The equation of state of the Hubbard model on a chain with triangles and three sites per cell

Spin-½ electrons move on an infinite one-dimensional lattice with sites A, B and C in each cell. Each cell's bonds, with the far end's cell offset in brackets, are of four types:
  α: A–B, A–C
  β: B–C
  γ: B–B(1), C–C(1)
  δ: B–C(1)
Coordination numbers are 2 for A, and 5 for B and C.

  H = −Σ_bonds t T_ij + Σ_sites U d_i,

with T_ij = Σ_σ (c†_iσ c_jσ + h.c.), n_i = n_i↑ + n_i↓ and d_i = n_i↑ n_i↓. Here t = 1 and U = 4. Let e(n) be the ground-state energy per site at n electrons per site. What do bounds on it prove about the chemical potential, the charge gap at n = 4/3 and phase separation?

Bounds are rounded outwards (lower ones down, upper ones up), the lines' intercepts down and trial values Φ up. Percentages come from the printed numbers.

Lower bounds come from Anderson's argument. In a symmetry-averaged state equivalent terms have equal means, so one cell of H − μ Σ n_i has the same mean as any cluster operator h with the same total coefficient for each type of term. That mean is at least the lowest level of h over all particle numbers. The equivalent sites are B ~ C. The coefficients are optimized on the sites A0 B0 C0 C1, and then on B0 A1 B1 C1 A2 B2 C2 C3, there with T_ij and S_i·S_j allowed on further pairs (S_i the spin at i), in 6 s a point. Sites are named by position, so B1 is site B of cell 1. Upper bounds are from matrix-product states of bond dimension up to 56. The gap between the two is given relative to the energy that the upper bound gains over uncorrelated sites, filled at random so as to minimize just the on-site terms.

At n = 4/3, with sites numbered from 1 as listed, the coefficients on four sites, at μ = 4.85, round to
  h = −0.91 T_12 − 1.09 T_13 − T_23 − 2 T_34 − T_24 + 4 d_1 + 0.62 d_2 + 3.57 d_3 + 3.81 d_4 − 4.85 n_1 − 1.2 n_2 − 4.29 n_3 − 4.21 n_4.
With 0, 1, 2, … electrons the lowest levels are about 0.00, −7.09, −13.36, −17.34, −19.10, −19.611, −19.606, −18.81, −17.10. The proved minimum gives e ≥ [−19.6114 + 4.85 × 4]/3 ≥ −0.071.

The table's other lower bounds, including all those on 8 sites, come from separate certificates that are not shown. Unless stated otherwise, what follows uses the better lower bound in each row. Each certificate holds at every density, as a line of slope μ below e(n).
n | lower bound, 4 sites | lower bound, 8 sites | upper bound | uncorrelated sites | gap | the better bound's line
1/6 | −0.742 | −0.721 | −0.679 | 0 | 6.2% | −0.05 − 4.029n
1/3 | −1.390 | −1.191 | −1.112 | 0 | 7.1% | −0.664 − 1.582n
2/3 | −1.774 | −1.336 | −1.292 | 0 | 3.4% | −1.686 + 0.524n
1 | −1.219 | −0.868 | −0.763 | 0 | 14% | −3.191 + 2.323n
4/3 | −0.071 | 0.236 | 0.345 | 1.333 | 11% | −5.268 + 4.128n
5/3 | 1.791 | 1.860 | 1.933 | 2.667 | 9.9% | −7.515 + 5.625n
11/6 | 2.877 | 2.888 | 2.903 | 3.333 | 3.5% | −8.98 + 6.473n
Exactly, e(0) = 0 and e(2) = 4.

Since e is convex, its slopes on either side of n lie between those of any chords to a lower and a higher density. The best chords give:
  n = 1/6: μ ≥ (−0.721 − 0)/(1/6) ≥ −4.33 and μ ≤ (−1.112 + 0.721)/(1/6) ≤ −2.34
  n = 1/3: μ ≥ (−1.191 + 0.679)/(1/6) ≥ −3.08 and μ ≤ (−1.292 + 1.191)/(1/3) ≤ −0.30
  n = 2/3: μ ≥ (−1.336 + 1.112)/(1/3) ≥ −0.68 and μ ≤ (−0.763 + 1.336)/(1/3) ≤ 1.72
  n = 1: μ ≥ (−0.868 + 1.292)/(1/3) ≥ 1.27 and μ ≤ (0.345 + 0.868)/(1/3) ≤ 3.64
  n = 4/3: μ ≥ (0.236 + 0.763)/(1/3) ≥ 2.99 and μ ≤ (1.933 − 0.236)/(1/3) ≤ 5.10
  n = 5/3: μ ≥ (1.860 − 0.345)/(1/3) ≥ 4.54 and μ ≤ (2.903 − 1.860)/(1/6) ≤ 6.26
  n = 11/6: μ ≥ (2.888 − 1.933)/(1/6) ≥ 5.73 and μ ≤ (4 − 2.888)/(1/6) ≤ 6.68
The charge gap at n = 4/3, the jump of the slope, is at most 5.10 − 2.99 = 2.11. Chords cannot show that it is positive.

If two densities coexist, e is linear between them. That rules out these pairs, and any that enclose them:
  0 and 1/3: mixed with weights 1/2 and 1/2, they have energy at least −0.596, but e(1/6) ≤ −0.679;
  1/6 and 2/3: mixed with weights 2/3 and 1/3, they have energy at least −0.926, but e(1/3) ≤ −1.112;
  1/3 and 1: mixed with weights 1/2 and 1/2, they have energy at least −1.030, but e(2/3) ≤ −1.292;
  2/3 and 4/3: mixed with weights 1/2 and 1/2, they have energy at least −0.550, but e(1) ≤ −0.763;
  1 and 5/3: mixed with weights 1/2 and 1/2, they have energy at least 0.496, but e(4/3) ≤ 0.345;
  4/3 and 11/6: mixed with weights 1/3 and 2/3, they have energy at least 2.004, but e(5/3) ≤ 1.933;
  5/3 and 2: mixed with weights 1/2 and 1/2, they have energy at least 2.930, but e(11/6) ≤ 2.903.

At a given μ the density minimizes e − μn. A line a + sn and a trial value Φ of e − μn then require a + (s − μ)n ≤ Φ.
  At μ = −2 the state with n = 1/3 reaches −0.445, so n ≥ (−0.445 + 0.050)/(−4.029 + 2) ≥ 0.19 and n ≤ (−0.445 + 1.686)/(0.524 + 2) ≤ 0.50.
  At μ = 0 the state with n = 2/3 reaches −1.292, so n ≥ (−1.292 + 0.664)/(−1.582) ≥ 0.39 and n ≤ (−1.292 + 1.686)/0.524 ≤ 0.76.
  At μ = 2.5 the state with n = 1 reaches −3.263, so n ≥ (−3.263 + 1.686)/(0.524 − 2.5) ≥ 0.79 and n ≤ (−3.263 + 5.268)/(4.128 − 2.5) ≤ 1.24.
  At μ = 4.5 the state with n = 4/3 reaches −5.655, so n ≥ (−5.655 + 3.191)/(2.323 − 4.5) ≥ 1.13 and n ≤ (−5.655 + 7.515)/(5.625 − 4.5) ≤ 1.66.